Conditions for an energy difference from 2-RDM bounds: 8 electrons in 8 orbitals of the molecule B=C=NC

The molecule C₂H₄BN (SMILES B=C=NC, with its heavy atoms numbered from the left). Its heavy atoms lie in the xy plane. Bond lengths in Å: B–C2 1.37; C2–N 1.24; B–H5 1.14. We keep 8 electrons in 8 atom-centred combinations of RHF/6-31G orbitals, and freeze the other 20. They are 1 = sp(B→H5), 2 = s(H5), 3 = sp(N), 4 = pz(C2), 5 = pz(N), 6 = p(B), 7 = p(C2), 8 = pz(B).

H = Σ h_pq E_pq + ½ Σ (pq|rs)(E_pq E_rs − δ_qr E_ps), where E_pq = a_p†a_q + b_p†b_q, and a and b annihilate up and down electrons. Our bounds are for this finite model, defined by these rounded integrals, with h_pq = h_qp, (pq|rs) = (qp|rs) = (rs|pq) and all others zero. Repulsion integrals under 3 were replaced by their mean field. All energies are in millihartree.
h11 = −2288, h22 = −1953, h33 = −2953, h44 = −2660, h55 = −2861, h66 = −2235, h77 = −2663, h88 = −2236, h12 = −433, h13 = 3, h16 = 9, h17 = 18, h23 = −4, h26 = 19, h27 = −13, h36 = 7, h37 = 114, h45 = −126, h48 = −101, h58 = 21, h67 = −96
(11|11) = 670, (11|22) = 485, (11|33) = 162, (11|44) = 272, (11|55) = 170, (11|66) = 498, (11|77) = 274, (11|88) = 508, (22|22) = 894, (22|33) = 131, (22|44) = 198, (22|55) = 136, (22|66) = 347, (22|77) = 199, (22|88) = 353, (33|33) = 788, (33|44) = 325, (33|55) = 656, (33|66) = 184, (33|77) = 327, (33|88) = 177, (44|44) = 637, (44|55) = 362, (44|66) = 301, (44|77) = 573, (44|88) = 308, (55|55) = 744, (55|66) = 194, (55|77) = 352, (55|88) = 187, (66|66) = 484, (66|77) = 312, (66|88) = 438, (77|77) = 644, (77|88) = 302, (88|88) = 496
(12|12) = 11, (16|16) = 71, (18|18) = 74, (26|26) = 4, (28|28) = 4, (35|35) = 70, (37|37) = 3, (45|45) = 6, (47|47) = 34, (48|48) = 5, (67|67) = 6, (68|68) = 26
(11|13) = 3, (11|36) = −7, (11|37) = 4, (11|45) = −5, (11|48) = −14, (11|58) = 3, (11|67) = −14, (22|12) = −8, (22|16) = −5, (22|23) = −5, (22|26) = −8, (22|36) = −4, (22|48) = −11, (22|67) = −11, (33|16) = −5, (33|36) = −9, (33|37) = 7, (33|45) = −19, (33|48) = −4, (33|67) = −9, (44|12) = −6, (44|16) = −6, (44|26) = 3, (44|36) = −4, (44|45) = −10, (44|48) = −11, (44|67) = −11, (55|16) = −3, (55|36) = −8, (55|45) = −18, (55|48) = −6, (55|67) = −10, (66|12) = −6, (66|16) = 3, (66|36) = −5, (66|37) = 4, (66|45) = −5, (66|48) = −4, (66|67) = −4, (77|12) = −6, (77|16) = −6, (77|26) = 4, (77|36) = −4, (77|37) = 3, (77|45) = −10, (77|48) = −10, (77|67) = −12, (88|12) = −6, (88|36) = −4, (88|37) = 4, (88|45) = −5, (88|48) = −4, (88|67) = −4
(14|18) = −9, (16|17) = −9, (16|26) = 4, (18|28) = 4, (34|35) = −5, (35|47) = −3, (35|56) = 3, (35|57) = −3, (47|68) = 4, (48|67) = 3

Let Δ be the energy of the lowest doublet with 7 electrons less that of the lowest singlet with 8, which is an ionization energy within these orbitals. The difference of two lower bounds only estimates Δ. A rigorous window takes each lower bound against the other state's upper bound, so its width is the sum of the two gaps. Which conditions narrow it? The variational 2-RDM (two-electron reduced density matrix) lower bound, or bootstrap, is a semidefinite program. Its unknowns are the one- and two-body moments (expectation values), and it minimizes ⟨H⟩ under conditions that the true state meets. The moments that it finds, the minimizer, need not be those of any state. They can be taken real, and averaged over spin rotations and the changes of orbitals' signs that leave H unchanged. For an open shell, averaging over rotations makes the program smaller but the bound weaker. We start with the sum rules ⟨N⟩ = 8, ⟨E_pq N⟩ = 8⟨E_pq⟩ and ⟨S²⟩ = 0 for the singlet, or ⟨N⟩ = 7, ⟨E_pq N⟩ = 7⟨E_pq⟩ and ⟨S²⟩ = ¾ for the doublet, and with ⟨O†O⟩ ≥ 0 for every O that removes two electrons (the P condition), adds two (Q) or moves one (G). At each step we try further conditions, going on to larger ones, up to a limit, if none gains much. We shortlist them by their results, and from that list keep for both states the cheapest that narrows the window at least nine tenths as much as the best. Where a cost differs between the states we give the larger.

For orbital 1, say, α1 = a1†a1, β1 = b1†b1, α1′ = 1 − α1, n1 = E11, q1 = n1 − 1, S1 is its spin, and s1 projects on single occupation. Numbers are computed in floating point unless they are called proved. Proved bounds are rounded outwards. Unproved energies and gains can be off by 1 in their last digit, as we round them so that they add up. Working uses the printed numbers, an expectation value given without working uses the unrounded moments, and a 0 may be a small number rounded.

The upper bounds come from trial states. Their main configurations are given as the number of electrons in each orbital, with their weights rounded down.
With 8 electrons, the lowest singlet eigenvector is at −13012.619, with 11211110 20.6%, 20211110 8.7%, 02211110 6.4%, 11211200 5.2%, 11211020 4.8%, 11220110 4.6%.
With 7 electrons, the lowest doublet eigenvector is at −12705.759, with 11211010 11.9%, 11211100 9.9%, 11111110 6.9%, 20211010 6.3%, 20211100 4.9%, 11220010 4.0%.
They put Δ at 306.860.

Step 1. P, Q and G leave gaps of 13.251 and 21.366. So the difference of the two lower bounds has an error of −8.115, and the window on Δ has width 34.617.

We look at the singlet. We show a few of the moments, rounded, in units of 10⁻³. We mostly pick ones that differ a lot from the trial state's, or that a test below depends on.
moment | meaning | trial state | minimizer
n8 | electrons in pz(B) | 130 | 184
q6 | excess electrons in p(B) | 18 | −8
S3·S7 | spin correlation of sp(N) and p(C2) | −32 | −46
S4·S7 | spin correlation of pz(C2) and p(C2) | 15 | 36
S4·S8 | spin correlation of pz(C2) and pz(B) | −24 | −45
E73 | an electron from sp(N) to p(C2) | −307 | −325
E84 | an electron from pz(C2) to pz(B) | 320 | 344
Against the trial state, the minimizer changes the terms of H that move no electrons by −17.08. Among the others, it saves most on moving an electron from pz(C2) to pz(B) (−7.54), then an electron from sp(N) to p(C2) (−4.84).

To find the numbered tests, we scan thousands of simple inequalities at the minimizer, and pick a few that it breaks, favouring short ones with a large estimated gain. For contrast, we sometimes add one that it meets.

(1) X = α6 + α7 − α3′ takes integer values, so X(X − 1) ≥ 0.
⟨½X(X − 1)⟩ = ⟨α3′ − α3′α6 − α3′α7 + α6α7⟩ = 73 − 65 − 71 + 54 = −9, which is impossible. The trial state gives 0.9.

We look at the doublet.
moment | meaning | trial state | minimizer
S1·S6 | spin correlation of sp(B→H5) and p(B) | 12 | 30
S1·S8 | spin correlation of sp(B→H5) and pz(B) | 2 | 8
S2·S6 | spin correlation of s(H5) and p(B) | −13 | −31
S6·S7 | spin correlation of p(B) and p(C2) | −59 | −93
E84 | an electron from pz(C2) to pz(B) | 318 | 334
Against the trial state, the minimizer changes the terms of H that move no electrons by −27.21. Among the others, it saves most on moving an electron from pz(C2) to pz(B) (−4.61), then a pair from sp(B→H5) to pz(B) (−1.85), then a pair from sp(B→H5) to p(B) (−1.73).

Erdahl's T2 condition is ⟨O†O + OO†⟩ ≥ 0 for any sum O of products of a creator followed by two annihilators. The three-body terms cancel.
(2) This tests the spins and occupations of sp(B→H5), s(H5) and p(B) with the T2 operators u = b1†a1a2, v = b6†a2a6 and w = b8†a2a8, writing (u,v) for ⟨u†v + vu†⟩.
(u,u) = ⟨α1β1′α2 + α1′β1α2′⟩ = ⟨β1 − α1β1 + α1α2 − β1α2⟩ = 562 − 279 + 0 − 282 = 1
(v,v) = ⟨α2α6β6′ + α2′α6′β6⟩ = ⟨β6 + α2α6 − α2β6 − α6β6⟩ = 249 + 98 − 119 − 7 = 221
(w,w) = ⟨α2α8β8′ + α2′α8′β8⟩ = ⟨β8 + α2α8 − α2β8 − α8β8⟩ = 77 + 31 − 36 − 5 = 67
(u,v) = ⟨a1†b6†b1a6⟩ = −20
(u,w) = ⟨a1†b8†b1a8⟩ = −5
(v,w) = ⟨−a6†b8†b6a8⟩ = 2
For O = 12u + v + w, (O,O) = 144(1) + 221 + 67 + 24(−20) + 24(−5) + 2(2) = −164, which is impossible. The trial state gives 170.

(3) W = 8 S1·S2 + 3 S2·S6 vanishes unless s(H5) has an unpaired electron. If only orbital 1 has one too, W ≥ −6, and if only 6 has, W ≥ −9/4. If both have, W is 11/4 in the quartet and −25/4 or ¾ in the doublets. So W ≥ −(25/4) s2.
⟨(25/4) s2 + 8 S1·S2 + 3 S2·S6⟩ = (25/4)(566) + 8(−423) + 3(−31) = 60.5, so it holds. The trial state gives 111.

T1 is like T2, but for products of three annihilators. Braces limit O to some orbitals. Three sets in braces give the orbitals for each of O's three factors. Doublet or quartet limits O to that spin. We can ask that a few orbitals have a positive reduced density matrix, with only the electron numbers and spins that the other orbitals can complete. Its higher moments are new unknowns, shared with any other condition on those orbitals.
A condition's cost is its number of Lagrange multipliers: one for an equation or inequality, and r(r + 1)/2 for each spin block with r rows, which makes 6304 for P, Q and G. Its gain is the rise in the bound when we add it and solve again.
To search for good orbitals for a type of condition, we estimate the gains of many choices for one state, solve with up to three of the most promising, and list the best for that state. Other candidates may just take the orbitals of a numbered test. In all we solve with 18 conditions, and list 11.
condition | cost | singlet's gain | doublet's gain | error | width
(1) alone | 1 | 1.174 | 0.220 | −9.069 | 33.223
(2) with any coefficients | 6 | 0.503 | 0.304 | −8.314 | 33.810
density matrix of {3,6,7} | 105 | 1.624 | 1.600 | −8.139 | 31.393
quartet T2 on {1,2,6,8} | 300 | 0.608 | 0.373 | −8.350 | 33.636
quartet T2 on {3,5,6,7} | 300 | 0.216 | 0.693 | −7.638 | 33.708
T1 on {3,4,5,6,7} | 875 | 2.059 | 2.618 | −7.556 | 29.940
T1 on {4,7}{3,5,6}{3,4,6,7,8} | 940 | 3.080 | 2.603 | −8.592 | 28.934
density matrix of {1,2,6,8} | 945 | 2.754 | 2.725 | −8.144 | 29.138
density matrix of {3,5,6,7} | 945 | 3.601 | 6.209 | −5.507 | 24.807
T1 on {3,4,5,6,7,8} | 2695 | 5.087 | 6.323 | −6.879 | 23.207
quartet T2 on {3,4,5,6,7}†{3,5,6,7,8}{4,5,6,7,8} | 2850 | 3.397 | 4.638 | −6.874 | 26.582
We keep T1 on {3,4,5,6,7,8}, and the gaps become 8.164 and 15.043.

Step 2. The doublet has the larger gap.
moment | meaning | trial state | minimizer
S1·S6 | spin correlation of sp(B→H5) and p(B) | 12 | 30
S2·S6 | spin correlation of s(H5) and p(B) | −13 | −31
S6·S7 | spin correlation of p(B) and p(C2) | −59 | −86
E84 | an electron from pz(C2) to pz(B) | 318 | 335
E81² | a pair from sp(B→H5) to pz(B) | −43 | −67

The negative eigenvalues of the whole T1 matrix, over spin orbitals, add up to −154 in those units, with most weight on products of the orbitals 126 (6%), 168 (5%), 167 (4%) and 267 (4%). Those of T2 add up to −1015, led by 6†67 (2%), 6†46 (1%), 7†67 (1%) and 6†36 (1%).

(4) This tests the spins and occupations of sp(B→H5), s(H5) and p(B) with the T2 operators u = b1†a1a2 and v = b6†a2a6.
(u,u) = ⟨α1β1′α2 + α1′β1α2′⟩ = ⟨β1 − α1β1 + α1α2 − β1α2⟩ = 562 − 279 + 0 − 282 = 1
(v,v) = ⟨α2α6β6′ + α2′α6′β6⟩ = ⟨β6 + α2α6 − α2β6 − α6β6⟩ = 248 + 98 − 119 − 6 = 221
(u,v) = ⟨a1†b6†b1a6⟩ = −20
For O = 12u + v, (O,O) = 144(1) + 221 + 24(−20) = −115, which is impossible. The trial state gives 143. Mixing in 115/258 ≈ 45% of the trial state would repair it, so alone it can close at most that much of the gap.

We solve with 10 conditions, and list 7.
condition | cost | singlet's gain | doublet's gain | error | width
(4) alone | 1 | 0.081 | 0.129 | −6.831 | 22.997
(4) for every choice of orbitals | 336 | 0.081 | 0.129 | −6.831 | 22.997
T1 on {1,3,6}{2,3,7}{1,2,6,7} | 721 | 0.350 | 0.313 | −6.916 | 22.544
density matrix of {1,2,6,8} | 945 | 2.336 | 2.419 | −6.796 | 18.452
quartet T2 on {1,2,3,6,7} | 1275 | 1.080 | 0.999 | −6.960 | 21.128
T1 on {1,6}{1,2,8}{2,3,4,6,7,8} | 1516 | 1.227 | 1.259 | −6.847 | 20.721
density matrices of {1,2,6,8} and {3,6,7,8} | 1890 | 3.125 | 4.969 | −5.035 | 15.113
We keep the density matrices of {1,2,6,8} and {3,6,7,8}, and the gaps become 5.039 and 10.074.

Step 3. The doublet has the larger gap. The unit is now 10⁻⁴.
moment | meaning | trial state | minimizer
S3·S4 | spin correlation of sp(N) and pz(C2) | −208 | −319
S4·S7 | spin correlation of pz(C2) and p(C2) | 199 | 325
S5·S7 | spin correlation of pz(N) and p(C2) | −236 | −395
E71 | an electron from sp(B→H5) to p(C2) | −94 | −473
E84 | an electron from pz(C2) to pz(B) | 3185 | 3370

We solve with 17 conditions, and list 9.
condition | cost | singlet's gain | doublet's gain | error | width
density matrix of {4,5,8} | 105 | 0.011 | 0.232 | −4.814 | 14.870
density matrices of {1,2,3}, {1,2,5}, {1,2,7} and {4,5,8} | 420 | 0.014 | 0.268 | −4.781 | 14.831
T1 on {1,2,4,6,8} | 875 | 0.018 | 0.042 | −5.011 | 15.053
density matrix of {3,4,5,8} | 945 | 0.880 | 2.606 | −3.309 | 11.627
quartet T2 on {3,4,5,7,8} | 1275 | 0.052 | 0.380 | −4.707 | 14.681
T2 on {4,5,6,7,8}†{3,4,5}{4,5,8} | 2950 | 0.019 | 0.318 | −4.736 | 14.776
T2 on {1,2,8}†{1,2}{2,3,4,6,7,8} | 2976 | 0.123 | 0.014 | −5.144 | 14.976
T2 on {4,5,6,7,8}†{4,5,8}{3,4,7,8} | 6085 | 0.048 | 0.626 | −4.457 | 14.439
T1 on {1,2,4,5,6,7,8} | 6958 | 0.299 | 0.215 | −5.119 | 14.599
We keep the density matrix of {3,4,5,8}, and the gaps become 4.159 and 7.468.

Step 4. The doublet has the larger gap.
moment | meaning | trial state | minimizer
S1·S7 | spin correlation of sp(B→H5) and p(C2) | −14 | −63
S4·S7 | spin correlation of pz(C2) and p(C2) | 199 | 339
S5·S7 | spin correlation of pz(N) and p(C2) | −236 | −418
E71 | an electron from sp(B→H5) to p(C2) | −94 | −507
E84 | an electron from pz(C2) to pz(B) | 3185 | 3282

We solve with 9 conditions, and list 5.
condition | cost | singlet's gain | doublet's gain | error | width
density matrices of {1,2,3}, {1,2,4}, {1,2,5} and {1,2,7} | 420 | 0.006 | 0.038 | −3.277 | 11.583
density matrix of {3,5,6,7} | 945 | 0.725 | 2.462 | −1.572 | 8.440
quartet T2 on {1,2,3,4,6,7} | 4095 | 0.450 | 0.138 | −3.621 | 11.039
T1 on {1,2,3,5,6,7,8} | 6958 | 0.346 | 0.162 | −3.493 | 11.119
T1 on {1,2,7}{1,2,3,5,7,8}{1,3,4,6,7,8} | 7274 | 0.376 | 0.125 | −3.560 | 11.126
We keep the density matrix of {3,5,6,7}, and the gaps become 3.434 and 5.006.

Step 5. The doublet has the larger gap.
moment | meaning | trial state | minimizer
S4·S7 | spin correlation of pz(C2) and p(C2) | 199 | 334
S5·S6 | spin correlation of pz(N) and p(B) | 33 | 112
S5·S7 | spin correlation of pz(N) and p(C2) | −236 | −401
E71 | an electron from sp(B→H5) to p(C2) | −94 | −486
E84 | an electron from pz(C2) to pz(B) | 3185 | 3250

We solve with 7 conditions, and list 4.
condition | cost | singlet's gain | doublet's gain | error | width
density matrices of {1,2,3}, {1,2,4}, {1,2,5} and {1,2,7} | 420 | 0.002 | 0.044 | −1.530 | 8.394
density matrix of {4,5,7,8} | 945 | 0.923 | 0.990 | −1.505 | 6.527
quartet T2 on {1,2,3,6,7} | 1275 | 0.412 | 0.204 | −1.780 | 7.824
T2 on {1,2,4,5,6,7,8}†{1,2}{1,2,4,5,8} | 7553 | 0.094 | 0.059 | −1.607 | 8.287
We keep the density matrix of {4,5,7,8}, and the gaps become 2.511 and 4.016.

In one more step we find no promising test that differs much from the earlier ones. We solve with 9 conditions, but the one that we would keep narrows the window by only 10%. We stop without it.

T2′ extends T2 by letting each of its two squares add its own single annihilators, on any of the same orbitals, to O.
For comparison, P, Q and G would leave 5.937 and 13.003 with all of T1 at a cost of 15792, or 0.588 and 2.321 with all of T2′ at a cost of 164856.

For the member of the multiplet with Sz = S, which S₊ annihilates, instead of the average over rotations, P, Q and G alone would cost 18200 and leave an energy gap of 12.498 for the doublet.

For the conditions that we kept, the Lagrange multipliers write H as a constant plus terms with nonnegative expectation values (a sum-of-squares certificate, too long to print). Rounding them and the trial states, checking in exact arithmetic and rounding the result outwards proves −13015.132 ≤ E(singlet) ≤ −13012.619 and −12709.776 ≤ E(doublet) ≤ −12705.758.
So 302.843 ≤ Δ ≤ 309.374.